Ising model on the body-centred tetragonal lattice, with J₁, J₂, J₄, J₅ and h

The infinite body-centred tetragonal lattice consists of the integer points (x, y, z) with all three coordinates even or all odd, with metric R² = x² + y² + 3z². Each site has a spin σ = ±1, and H = Σ J σᵢσⱼ − Σ h σᵢ, counting each pair once, with couplings labelled by symmetry class.

class | R² | example | pairs per site
1 | 4 | (0,0,0) to (2,0,0) | 2
2 | 5 | (0,0,0) to (1,1,1) | 4
4 | 12 | (0,0,0) to (0,0,2) | 1
5 | 13 | (0,0,0) to (3,1,1) | 8

Bound the ground-state energy per site, E₀, for (J₁, J₂, J₄, J₅, h) = (−20, 16, 10, 9, 283), (12, 11, −5, −2, 9), (3, 2, −1, 1, 23), (3, 2, −1, −1, 15), (4, 2, 1, 1, 22) and (4, 1, 2, −1, 1).

With spatial averages M = ⟨σ⟩ and C = ⟨σᵢσⱼ⟩, the energy per site is E = 2J₁C₁ + 4J₂C₂ + J₄C₄ + 8J₅C₅ − hM. An inequality that holds in every state of a small cluster can be averaged over all the cluster's symmetry images. That makes it a linear constraint on these moments in any configuration, periodic or not. Below, a, b, c, … are the values on a cluster's sites, in order, and brackets give the classes of their pairs. Each step adds a constraint that the last optimum violates, and minimizes E again. The steps were picked from a wider search, with the final certificate known.

For (−20, 16, 10, 9, 283), E = −283M − 40C₁ + 64C₂ + 10C₄ + 72C₅. Term by term, E ≥ −469 at the moments (M, C₁, C₂, C₄, C₅) = (1, 1, −1, −1, −1).
On the pair a (0,0,0), b (3,1,1) [in class 5], L₁ = ⟨(1−a)(1−b)⟩ = 1 − 2M + C₅ ≥ 0. It was −2 at the last optimum; now linear programming gives E ≥ −325 at (1, 1, −1, −1, 1).
On (0,0,0), (1,1,1) [in class 2], L₂ = ⟨(1−a)(1−b)⟩ = 1 − 2M + C₂ ≥ 0. It was −2; now E ≥ −197 at (1, 1, 1, −1, 1).
On (0,0,0), (0,0,2) [in class 4], L₃ = ⟨(1−a)(1−b)⟩ = 1 − 2M + C₄ ≥ 0. It was −2; now E ≥ −186 at (0, 1, −1, −1, −1).
On the triangle a (0,0,0), b (1,1,1), c (0,0,2) [ab, bc in class 2; ac in 4], ⟨(a+b+c)²⟩ = 3 + 4C₂ + 2C₄ ≥ 1, as the sum is odd, so L₄ = 1 + 2C₂ + C₄ ≥ 0. It was −2; now E ≥ −183 at (1/3, 1, −1/3, −1/3, −1/3).
The certificate is E + 183 = 72L₁ + 61L₂ + (17/2)L₃ + (3/2)L₄ + 40(1 − C₁), in which no term is negative. From above, a search of periodic cells suggests σ = −1 only where z ≡ 0 mod 3 (3-site cell). Per cell 0 of 6, 8 of 12, 2 of 3 and 16 of 24 pairs are antiparallel, which matches the optimum, so E₀ = −183.
Relative to the ordering energy (a uniformly random configuration’s energy minus this one’s), 183, the gap went 156%, 78%, 7.7%, 1.6%, 0, and dropping one constraint reopens it to 75% (L₁), 67% (L₂), 7.7% (L₃) or 1.6% (L₄). For general couplings the multipliers are 8J₅ on L₁, (4J₂ − 2J₄ − 16J₅ + h)/3 on L₂, (4J₄ + h − 8J₂ − 16J₅)/6 on L₃, (8J₂ + 2J₄ + 16J₅ − h)/6 on L₄ and −2J₁ on (1 − C₁). Varying J₂ alone, the proof holds for 119/8 ≤ J₂ ≤ 179/8. Below 119/8 the structure is beaten by σ = +1 everywhere, with moments (1, 1, 1, 1, 1). Above 179/8 it is beaten by σ = −1 only where x ≡ 0 mod 2 (2-site cell), with moments (0, 1, −1, 1, −1).

For (12, 11, −5, −2, 9), E = −9M + 24C₁ + 44C₂ − 5C₄ − 16C₅. With L₁ to L₄, E ≥ −89 at (0, −1, −1, 1, 1).
On (0,0,0), (2,0,0), (1,1,1) [ab in 1; ac, bc in 2], (a+b+c)² ≥ 1 gives L₅ = 1 + C₁ + 2C₂ ≥ 0. It was −2; now E ≥ −99/2 at (1/2, −1, 0, 1, 1).
On (0,0,0), (0,2,0), (3,1,1) [ab in 1; ac, bc in 5], (a+b−c)² ≥ 1 gives L₆ = 1 + C₁ − 2C₅ ≥ 0. It was −2; now E ≥ −41 at (0, 1, −1, 1, 1).
On (−2,0,0), (0,0,0), (1,1,1) [ab in 1; bc in 2; ac in 5], (b+c−a)² ≥ 1 gives L₇ = 1 − C₁ + C₂ − C₅ ≥ 0. It was −2; now E ≥ −149/4 at (1/4, 0, −1/2, 1, 1/2).
On the tetrahedron a (0,0,0), b (2,0,0), c (1,−1,1), d (1,1,1) [ab, cd in 1; ac, ad, bc, bd in 2], ⟨(a+b+c+d−1)²⟩ = 5 − 8M + 4C₁ + 8C₂ ≥ 1, so L₈ = 1 − 2M + C₁ + 2C₂ ≥ 0. It was −1/2; now E ≥ −35 at (0, 0, −1/2, 1, 1/2).
The certificate is E + 35 = 16L₅ + (13/2)L₆ + 3L₇ + (9/2)L₈ + 5(1 − C₄). Take σ = −1 only where 3x − y ≡ 0, 2 mod 8 (4-site cell). Per cell 4 of 8, 12 of 16, 0 of 4 and 8 of 32 pairs are antiparallel, which matches the optimum, so E₀ = −35.
Relative to the ordering energy, 35, the gap went 154%, 41%, 17%, 6.4%, 0, and dropping one constraint reopens it to 83% (L₅), 29% (L₆), 17% (L₇) or 6.4% (L₈). The simpler choice of σ = −1 only where x − y ≡ 0 mod 4 (2-site cell) has moments (0, −1, 0, 1, 0), so the certificate's nonzero term is L₇ = 2, and it lies 3·2 = 6 above the lower bound.

For (3, 2, −1, 1, 23), E = −23M + 6C₁ + 8C₂ − C₄ + 8C₅. With L₁ to L₈, E ≥ −15 at (0, −1, 0, 1, −1).
On the sites of L₆, (a+b+c)² ≥ 1 gives L₉ = 1 + C₁ + 2C₅ ≥ 0. It was −2; now E ≥ −29/2 at (1/2, −1, 1/2, 1, 0).
On (0,0,0), (2,0,0) [in class 1], L₁₀ = ⟨(1−a)(1−b)⟩ = 1 − 2M + C₁ ≥ 0. It was −1; now E ≥ −40/3 at (1/3, −1/3, 0, 1, −1/3).
On the tetrahedron a (0,0,0), b (0,2,0), c (1,1,1), d (3,1,1) [ab, cd in 1; ac, bc in 2; ad, bd in 5], ⟨(a+b+c+d−1)²⟩ = 5 − 8M + 4C₁ + 4C₂ + 4C₅ ≥ 1, so L₁₁ = 1 − 2M + C₁ + C₂ + C₅ ≥ 0. It was −1/3; now E ≥ −25/2 at (1/2, 0, 0, 1, 0).
The certificate is E + 25/2 = (11/2)L₁ + (11/4)L₈ + (3/4)L₁₀ + (5/2)L₁₁ + (1 − C₄). Take σ = −1 only at (0,0,0), with periods (2,2,0), (2,−2,0), (0,0,2) (4-site cell). Per cell 4 of 8, 8 of 16, 0 of 4 and 16 of 32 pairs are antiparallel, which matches the optimum, so E₀ = −25/2.
Relative to the ordering energy, 25/2, the gap went 20%, 16%, 6.7%, 0, and dropping one constraint reopens it to 44% (L₁), 4.0% (L₁₀) or 6.7% (L₁₁). Dropping just L₈ costs nothing. As C₂ = (1/2)L₈ − (1/2)L₁₀, any configuration within ε of E₀ has −(2/3)ε ≤ C₂ ≤ (2/11)ε.

For (3, 2, −1, −1, 15), E = −15M + 6C₁ + 8C₂ − C₄ − 8C₅. With L₁ to L₁₁, E ≥ −25/2 at (1/2, 0, 0, 1, 1/2).
The certificate is E + 25/2 = (11/2)L₂ + 4L₆ + (5/4)L₈ + (3/4)L₁₀ + (1 − C₄). Take σ = −1 only where 3x − y ≡ 0 mod 8 (4-site cell). Per cell 4 of 8, 8 of 16, 0 of 4 and 8 of 32 pairs are antiparallel, which matches the optimum, so E₀ = −25/2.
Relative to the ordering energy, 25/2, dropping one constraint reopens the gap to 15% (L₂), 32% (L₆), 6.7% (L₈) or 4.0% (L₁₀). The simpler choice of σ = +1 everywhere has moments (1, 1, 1, 1, 1), so the certificate's nonzero term is L₈ = 2, and it lies (5/4)·2 = 5/2 above the lower bound.

For (4, 2, 1, 1, 22), E = −22M + 8C₁ + 8C₂ + C₄ + 8C₅. With L₁ to L₁₁, E ≥ −11 at (1/2, 0, 0, 0, 0).
The certificate is E + 11 = 2L₁ + L₃ + L₈ + L₁₀ + 6L₁₁. Take σ = −1 only where x + y + z ≡ 0 mod 4 (4-site cell). Per cell 4 of 8, 8 of 16, 2 of 4 and 16 of 32 pairs are antiparallel, which matches the optimum, so E₀ = −11.
Relative to the ordering energy, 11, dropping one constraint reopens the gap to 18% (L₁), 9.1% (L₃), 6.1% (L₁₀) or 18% (L₁₁). Dropping just L₈ costs nothing. For general couplings the multipliers are (h − 4J₁ − 2J₄)/2 on L₁, J₄ on L₃, (8J₂ + h − 4J₁ − 2J₄ − 16J₅)/4 on L₈, (4J₁ − 8J₂ − 2J₄ − 16J₅ + h)/4 on L₁₀ and (4J₁ + 2J₄ + 16J₅ − h)/2 on L₁₁. Varying h alone, the proof holds for 18 ≤ h ≤ 34. Below 18 the structure is beaten by σ = −1 only where x + y + z ≡ 0, 1 mod 4 (4-site cell), with moments (0, −1, 0, −1, 0).

For (4, 1, 2, −1, 1), E = −M + 8C₁ + 4C₂ + 2C₄ − 8C₅. With L₁ to L₁₁, E ≥ −10 at (0, −1, 0, −1, 0).
The certificate is E + 10 = (3/2)L₄ + 4L₆ + (1/2)L₈ + (7/2)(1 + C₁) + (1/2)(1 + C₄). Take σ = −1 only where x + y + z ≡ 0, 1 mod 4 (4-site cell). Per cell 8 of 8, 8 of 16, 4 of 4 and 16 of 32 pairs are antiparallel, which matches the optimum, so E₀ = −10.
Relative to the ordering energy, 10, dropping one constraint reopens the gap to 80% (L₆). Dropping just L₄ or L₈ costs nothing. As C₅ = −(1/2)L₆ + (1/2)(1 + C₁), any configuration within ε of E₀ has −(1/8)ε ≤ C₅ ≤ (1/7)ε.

The searches whose results were kept took 1 s.